Testing second-order perturbation theory for a linear rotor in an axial field

(a) A linear rotor has H = L² + V with V = −6 cos θ − 2 cos²θ, in units of its rotational constant. E₀ is its lowest energy with L_z = 1. Let C be the energy through second order in P = V. First order is too high and the second-order term is negative, which suggests E₀ ≥ C. Prove or refute this.
(b) As in (a), with V = −6 cos θ − 3 cos²θ.

Bounds are rounded outwards (lower ones down, upper ones up), and in the proof C is rounded towards E₀. Gaps and percentages come from the rounded numbers as printed.

(a) Writing ψ = f(θ) sin θ e^(iϕ) turns H into −∇² + V on f, where ∇²f = f″ + 3f′ cot θ, with weight sin³θ, and V gains the constant 2. With c = cos θ ∈ [−1, 1] and the constant 2 included, V = −2c² − 6c + 2.

Without P = −2c² − 6c the state is φ = 1, at energy 2. Averaging over the normalized measure, ⟨cⁿ⁺²⟩/⟨cⁿ⟩ = (n + 1)/(n + 5) and odd moments vanish, so ⟨c²⟩ = 1/5 and ⟨c⁴⟩ = 3/35. Then the first order is ⟨−2c² − 6c⟩ = −2/5. The correction gφ solves −∇²g = 2c² + 6c − 2/5, and matching powers gives g = c²/5 + 3c/2. The second order is
  ⟨g(P + 2/5)⟩ = ⟨−2c⁴/5 − 21c³/5 − 223c²/25 + 3c/5⟩ = −6/175 − 223/125 = −1591/875
so C = 2 − 2/5 − 1591/875 = −191/875 < −0.218.

For real W(θ), integrating ‖f′ + Wf‖² by parts gives H = A†A + U, with A = d/dθ + W and U = V + div W − W², where div W = W′ + 3W cot θ. As A†A ≥ 0, E₀ ≥ inf U, and a number lies under U if the difference can be written with no negative term. With W = a sin θ, U = (a² − 2)c² + (4a − 6)c + 2 − a², and inf U is largest near a = 1.46. For W = (22/15) sin θ,
  div W = 88c/15 and W² = 484/225 − 484c²/225
  U = 34c²/225 − 2c/15 − 34/225
  U + 163/900 = 34c²/225 − 2c/15 + 3/100 = (4/27)(c − 9/20)² + 2c²/675 ≥ 0
so E₀ ≥ −163/900 > −0.182. That exceeds C, so the claim is true here.

Upper bound. The mean energy of any trial state is at least E₀. Take f = 1 + c, so that f′ = −sin θ. Averaging over the normalized measure, ⟨cⁿ⁺²⟩/⟨cⁿ⟩ = (n + 1)/(n + 5) and odd moments vanish, so ⟨c²⟩ = 1/5 and ⟨c⁴⟩ = 3/35. Then
  norm = ⟨c² + 2c + 1⟩ = 1/5 + 1 = 6/5
  kinetic = ⟨−c² + 1⟩ = −1/5 + 1 = 4/5
  potential = ⟨−2c⁴ − 10c³ − 12c² − 2c + 2⟩ = −6/35 − 12/5 + 2 = −4/7
and E₀ ≤ (4/5 − 4/7)/(6/5) = 4/21 < 0.191.

A more flexible state does better. Take f = 1 + 3c/2 + c², so that f′ = (−2c − 3/2) sin θ. With ⟨c⁶⟩ = 1/21 as well,
  norm = ⟨c⁴ + 3c³ + 17c²/4 + 3c + 1⟩ = 3/35 + 17/20 + 1 = 271/140
  kinetic = ⟨−4c⁴ − 6c³ + 7c²/4 + 6c + 9/4⟩ = −12/35 + 7/20 + 9/4 = 79/35
  potential = ⟨−2c⁶ − 12c⁵ − 49c⁴/2 − 51c³/2 − 23c²/2 + 2⟩ = −2/21 − 21/10 − 23/10 + 2 = −262/105
and E₀ ≤ (79/35 − 262/105)/(271/140) = −100/813 < −0.123.

So −0.182 ≤ E₀ ≤ −0.123, a gap of 0.75% of the height above the bottom of the well (7.84). Numerically (uncertified) E₀ ≈ −0.1635. On the same scale the lower bound misses it by 0.24%, and the upper bounds 0.191 and −0.123 by 4.5% and 0.52%. C ≈ −0.2183 lies below the numerical E₀ by 0.70% of that scale.

(b) With c = cos θ ∈ [−1, 1] and the constant 2 included, V = −3c² − 6c + 2.

Without P = −3c² − 6c the state is φ = 1, at energy 2. Averaging over the normalized measure, ⟨cⁿ⁺²⟩/⟨cⁿ⟩ = (n + 1)/(n + 5) and odd moments vanish, so ⟨c²⟩ = 1/5 and ⟨c⁴⟩ = 3/35. Then the first order is ⟨−3c² − 6c⟩ = −3/5. The correction gφ solves −∇²g = 3c² + 6c − 3/5, and matching powers gives g = 3c²/10 + 3c/2. The second order is
  ⟨g(P + 3/5)⟩ = ⟨−9c⁴/10 − 63c³/10 − 441c²/50 + 9c/10⟩ = −27/350 − 441/250 = −1611/875
so C = 2 − 3/5 − 1611/875 = −386/875 > −0.442.

Take f = 1 + 2c + 3c²/2, so that f′ = (−3c − 2) sin θ. Averaging over the normalized measure, ⟨cⁿ⁺²⟩/⟨cⁿ⟩ = (n + 1)/(n + 5) and odd moments vanish, so ⟨c²⟩ = 1/5, ⟨c⁴⟩ = 3/35 and ⟨c⁶⟩ = 1/21. Then
  norm = ⟨9c⁴/4 + 6c³ + 7c² + 4c + 1⟩ = 27/140 + 7/5 + 1 = 363/140
  kinetic = ⟨−9c⁴ − 12c³ + 5c² + 12c + 4⟩ = −27/35 + 1 + 4 = 148/35
  potential = ⟨−27c⁶/4 − 63c⁵/2 − 105c⁴/2 − 42c³ − 13c² + 2c + 2⟩ = −9/28 − 9/2 − 13/5 + 2 = −759/140
and E₀ ≤ (148/35 − 759/140)/(363/140) = −167/363 < −0.460. That is less than C, so the claim is false.

A valid lower bound. With W = (bc + a) sin θ, U = b²c⁴ + 2abc³ + (a² − b² + 5b − 3)c² + (−2ab + 4a − 6)c − a² − b + 2, and inf U is largest near a = 1.52 and b = 0.125. For W = (11c/80 + 61/40) sin θ,
  div W = 11c²/16 + 61c/10 − 11/80 and W² = −121c⁴/6400 − 671c³/1600 − 14763c²/6400 + 671c/1600 + 3721/1600
  U = 121c⁴/6400 + 671c³/1600 − 37c²/6400 − 511c/1600 − 741/1600
  U + 23/40 = (c − 1/2)²[(c + 1)(121c/6400 + 671/1600) + 43/5120] + (101/20480 − 3c/2560) ≥ 0
so E₀ ≥ −23/40 = −0.575.

So −0.575 ≤ E₀ ≤ −0.460, a gap of 1.4% of the height above the bottom of the well (8.48). Numerically (uncertified) E₀ ≈ −0.5160. On the same scale the lower bound misses it by 0.70%, and the upper by 0.66%. C ≈ −0.4411 lies above the numerical E₀ by 0.88% of that scale.